Bounds on the magnetization curve of the mixed-spin (1/2, 1) Heisenberg antiferromagnet on the triangular kagome lattice, J = (1/3, 1)

Spins 1/2 (A sites) and 1 (B sites) sit on the infinite triangular kagome lattice (a kagome lattice with a small triangle set into each triangle). Its 2D cell has nine sites (A1 to A3, B1 to B6), and B5(0,−1) is B5 shifted by (0,−1) cells. Each cell's 18 bonds form two symmetry classes:
class 1, J₁ = 1/3: A1–B1, A1–B3, A1–B5(0,−1), A1–B6(0,−1), A2–B1, A2–B2, A2–B4, A2–B5, A3–B2, A3–B3, A3–B4(−1,0), A3–B6(−1,0) (making a connected net)
class 2, J₂ = 1: B1–B2, B1–B3, B2–B3, B4–B5, B4–B6, B5–B6 (making triangles)
H = Σ J Sᵢ·Sⱼ − h Σ Sᶻᵢ counts each bond once, with ħ = 1. Bound the ground-state energy per site e at every h ≥ 0, and the field h* at which all spins become polarized.

Decimal bounds and ranges are rounded outwards (lower ends down, upper ends up). Gaps and the trial energy's size come from the rounded bounds.

Let c₁, c₂ be the mean of ⟨S·S⟩ over each class, and m that of ⟨Sᶻ⟩, which by site letter is m = (1/3)m(A) + (2/3)m(B). Then e = (4/9)c₁ + (2/3)c₂ − hm. A piece with total spin T has Tᶻ ≤ T, so any rising line under its levels, plotted against T, is an operator inequality in Tᶻ. Averaged over the piece's symmetry copies, it holds for these means in any state. S₁, S₂, … are a piece's spins as listed, and a sum of spins shares its letter with its quantum number.

The bond A1–B1 has levels −1, 1/2 at T = 1/2, 3/2, so c₁ ≥ max[−1, (3/2)m(A) + (3/2)m(B) − 7/4].
The bond B1–B2 has levels −2, −1, 1 at T = 0, 1, 2, so c₂ ≥ max[−2, 2m(B) − 2, 4m(B) − 3].
(a) On the braced square {B1, B3, A1, B2}, K = S₃+S₄ and T = S₁+S₂+K give S₁·S₂ + S₁·K + S₂·K = (1/2)T(T+1) − (1/2)K(K+1) − 2. Its lowest level for each T is −7/2, −2, 1/2, 4 at T = 1/2, 3/2, 5/2, 7/2, and Tᶻ averages to m(A) + 3m(B). So
  2c₁ + 3c₂ ≥ max[−7/2, (3/2)m(A) + (9/2)m(B) − 17/4, (5/2)m(A) + (15/2)m(B) − 23/4, (7/2)m(A) + (21/2)m(B) − 33/4].

Minimizing e under these, with c₁ ≤ 1/2, c₂ ≤ 1, |m(A)| ≤ 1/2 and |m(B)| ≤ 1, gives a broken line:
h | optimal c₁, c₂ | optimal m(A), m(B) | e ≥
0 to 3/2 | 1/2, −3/2 | 1/2, 0 | −7/9 − (1/6)h
3/2 to 5/2 | 1/2, −1 | 1/2, 1/3 | −4/9 − (7/18)h
5/2 to 7/2 | 1/2, −1/6 | 1/2, 2/3 | 1/9 − (11/18)h
above 7/2 | 1/2, 1 | 1/2, 1 | 8/9 − (5/6)h
As e is concave in h, and its slope is at least −5/6, only the corners need proof, each by a positive combination of the inequalities:
  h = 0: e = (2/9)(2c₁ + 3c₂) ≥ −7/9
  h = 3/2: e = (1/6)(−m(A)) + (1/9)(4c₁ + 6c₂ − 3m(A) − 9m(B)) ≥ −1/12 − 17/18 = −37/36
  h = 5/2: e = (5/18)(−m(A)) + (1/9)(4c₁ + 6c₂ − 5m(A) − 15m(B)) ≥ −5/36 − 23/18 = −17/12
  h = 7/2: e = (7/18)(−m(A)) + (1/9)(4c₁ + 6c₂ − 7m(A) − 21m(B)) ≥ −7/36 − 11/6 = −73/36

Trial states give upper bounds. In the cone state the spins have azimuth 0° at A1, 120° at A2, 240° at A3, 240° at B1, 0° at B2, 120° at B3, 0° at B4, 240° at B5, 120° at B6 in every cell, and one polar angle θ. So e ≤ −(4/9) sin²θ + (8/9) cos²θ − (5/6)h cos θ, which is least at cos θ = (5/16)h, up to 1.
State 1 has each class-2 triangle at its lowest level with T = Tᶻ = 0, and the other spins up: c₁ = 0, c₂ = −1 and m = 1/6, so e ≤ −2/3 − (1/6)h.
State 2 has each class-2 triangle at its lowest level with T = Tᶻ = 1, shared equally by its sites, and the other spins up: c₁ = 1/6, c₂ = −2/3 and m = 7/18, so e ≤ −10/27 − (7/18)h.
State 3 has each class-2 triangle at its lowest level with T = Tᶻ = 2, shared equally by its sites, and the other spins up: c₁ = 1/3, c₂ = 0 and m = 11/18, so e ≤ 4/27 − (11/18)h.
State 4 has all spins up: c₁ = 1/2, c₂ = 1 and m = 5/6, so e ≤ 8/9 − (5/6)h.

The pieces are added one at a time below. Gaps are relative to 0.666, the size of the trial energy at h = 0. The last column is what the inequalities allow once e is at most the trial energy, before that is rounded.
h | e ≥ from bonds | with (a) | e ≤ | gap | m over its saturated value
0 | −1.778 | −0.778 | −0.666 (state 1) | 17% | ≤ 0.29
0.5 | −1.862 | −0.862 | −0.750 (state 1) | 17% | ≤ 0.34
1 | −1.945 | −0.945 | −0.833 (state 1) | 17% | 0.06 to 0.47
1.5 | −2.028 | −1.028 | −0.953 (state 2) | 11% | 0.14 to 0.56
2 | −2.112 | −1.223 | −1.148 (state 2) | 11% | 0.28 to 0.65
2.5 | −2.195 | −1.417 | −1.379 (state 3) | 5.7% | 0.42 to 0.78
3 | −2.278 | −1.723 | −1.685 (state 3) | 5.7% | 0.64 to 0.83

Above h = 7/2 the lower bound equals the polarized state's energy, so h* ≤ 7/2. The cone is lower than that state up to h = 16/5. Small tilts εu, with u = 1, −1, 0, 0, 3, −3, 3, 0, −3 on A1, A2, A3, B1, B2, B3, B4, B5, B6, do better. As Σ(uᵢ − uⱼ)² is 104 and 108 by class, they change a cell's energy by ε²/2 times hΣSᵢuᵢ² − ΣJSᵢSⱼ(uᵢ − uⱼ)² = 37h − 376/3, which is negative for h < 376/111. So 3.387 ≤ h* ≤ 3.500.